Three different atoms in a one-dimensional trap

Atoms A, B and C of masses 1, 1 and 3 move on a continuous line, each in a harmonic trap with ħ = ω = 1. Pairs repel by gδ(x − x′), with g(AB) = 3, g(AC) = 5 and g(BC) = 0.5. E is the third level of odd parity of the internal motion, without the centre of mass's ½.

Bounds are rounded outwards (lower ones down, upper ones up). Gaps come from the printed numbers.

In mass-scaled coordinates this is a plane oscillator, where a pair of reduced mass μ makes a δ line of strength γ = g√μ: 3√(1/2) = 2.1213 for AB, 5√(3/4) = 4.3301 for AC and 0.5√(3/4) = 0.43301 for BC. Each ordering fills a wedge of angle φ, with cos²φ = (1/2) × (3/4)/1² = 3/8 (52.24°) for BAC, cos²φ = (1/2) × (3/4)/1² = 3/8 (52.24°) for ABC and cos²φ = (3/4) × (3/4)/3² = 1/16 (75.52°) for ACB. Free levels are 2, 2, 4, 4, 4, 4, 6, 6, …, and hard cores on all three pairs give 1 + 180°/52.24° in ABC, so 4 ≤ E ≤ 4.446.

Weinstein weakens each line by letting it act on only n Hermite modes. With G their free resolvent, each negative eigenvalue of 1/γ + G(ε) is a level lifted above ε. One mode for each line lifts this level by less than 0.01.

Rayleigh–Ritz with polynomials in each wedge's polar coordinates gives upper bounds. Gaps are relative to the shift from 4, about 0.123.
n | trial functions | lower | upper | gap | time
1 | hard cores | 4.00 | 4.45 | 366% | 0.11 s
2 | 18 | 4.12 | 4.28 | 130% | 0.12 s
4 | 60 | 4.12275 | 4.12286 | 0.089% | 0.15 s
8 | 126 | 4.1227803 | 4.1227837 | 0.0028% | 0.25 s
16 | 270 | 4.12278312 | 4.12278354 | 0.00034% | 0.51 s
So 4.12278312 ≤ E ≤ 4.12278354. Eight modes give 4.063 without AB (whose trial ⟨V⟩ is 0.039), 4.019 without AC (whose trial ⟨V⟩ is 0.037) and 4.086 without BC (whose trial ⟨V⟩ is 0.031).

The same methods enclose the other low levels of this symmetry.
level | free | bounds (lower at n = 8) | all cores hard
lowest | 2 | [2.483344, 2.483375] | 1 + 180°/75.52° ≈ 3.383 in ACB
second | 2 | [3.318189, 3.318256] | 1 + 180°/52.24° ≈ 4.446 in BAC
fourth | 4 | [4.435424, 4.435510] | 3 + 180°/75.52° ≈ 5.383 in ACB
fifth | 4 | [4.991170, 4.991172] | 1 + 360°/75.52° ≈ 5.767 in ACB
sixth | 4 | [5.22580, 5.22607] | 3 + 180°/52.24° ≈ 6.446 in BAC

Scaling all couplings:
g(AB), g(AC), g(BC) | lower at n = 16 | upper
0.3, 0.5, 0.05 | 4.0131628 | 4.0131629
1.5, 2.5, 0.25 | 4.0645519 | 4.0645521
6, 10, 1 | 4.2102430 | 4.2102442
30, 50, 5 | 4.3809201 | 4.3809213